The transverse-field Ising model on a hexagonal bipyramid, at Γ = 0.5

With Pauli matrices on 8 sites, H = C − Γ Σ Xᵢ and C = Σ J ZᵢZⱼ over 18 bonds:
J = −1 on the path 1–2–…–7, 1–6, 1–7, 1–8, 2–7, 2–8, 3–7, 3–8, 4–7, 4–8, 5–7, 5–8, 6–8
Bound the lowest energy E₀.

Bounds are rounded outwards (lower ones down, upper ones up), and the values g(b) are rounded down before they are summed. Errors come from the printed bounds.

C is least, −18, in 2 configurations, such as all up. So −18 − 8×0.5 = −22 ≤ E₀ ≤ −18. Give each site half of its bonds' energy, of size at most ½Σ|J|. Xᵢ anticommutes with that, so E₀ ≥ −6×√(0.5² + 2²) − 2×√(0.5² + 3²) ≥ −18.453.

No off-diagonal element is positive, so E₀ ≥ min Hψ/ψ over configurations, for any ψ > 0 (Barta). Take ψ = r^(C/2) with r = 0.6. If flipping site i raises C by 2bᵢ, then Hψ/ψ = Σ g(bᵢ) with g(b) = −b/2 − 0.5×0.6ᵇ, which is at least −3.024 at b = 6, −2.065 at 4, −1.18 at 2, −0.5 at 0, −0.389 at −2, −1.859 at −4, −7.717 at −6. The worst configuration at each value of C:
C | configurations | down spins of the worst | Hψ/ψ
−18 | 2 | {} | 2g(6) + 6g(4) ≥ −18.438
−10 | 12 | {1} | 5g(4) + 2g(2) + g(−4) ≥ −14.544
−6 | 16 | {7} | g(6) + 6g(2) + g(−6) ≥ −17.821
−2 | 90 | {1,3} | g(4) + 4g(2) + g(0) + 2g(−4) ≥ −11.003
2 | 96 | {1,2,4} | 2g(2) + 3g(0) + 2g(−2) + g(−4) ≥ −6.497
6 | 40 | {1…6} | 6g(0) + 2g(−6) ≥ −18.434
So Barta's bound is E₀ ≥ −18.438.

The eigenvector certifies −18.229260 ≤ E₀ ≤ −18.229259. It has mean X ≈ 0.11, and weight ≈ 0.97 on the 2 minima of C. Optimized Barta and Rayleigh bounds, with sizes counted after symmetry, and errors from that upper end relative to the 0.229259 that it gains below −18:
  log ψ ∝ C (1 parameter): −18.436 (90%) and −18.201 (12%)
  a weight per bond (2 parameters): −18.263 (15%) and −18.204 (11%)
  + ZᵢZⱼ at distance 2 (5 parameters): −18.2352 (2.6%) and −18.2223 (3.0%)
  + any function of each bᵢ (11 parameters): −18.229292 (0.014%) and −18.229246 (<0.01%)
Minimizing ⟨H⟩ subject only to ⟨O†O⟩ ≥ 0 needs no enumeration. It gives −18.265 (16%; 17 moments) with O spanned by 1 and single Paulis, −18.265 (16%; 31 moments) with bond ZZ too and −18.22949 (0.10%; 148 moments, 0.4 s) with all bond strings.

The two simple lower bounds at other fields, each retuned:
Γ | anticommutation ≥ | r | Barta ≥ | E₀ ≤
0.25 | −18.12 | 0.53 | −18.13 | −18.05
1 | −19.75 | 0.685 | −19.53 | −18.91
3 | −30.12 | 0.84 | −29.08 | −26.84
10 | −82.07 | 0.9492 | −81.35 | −80.50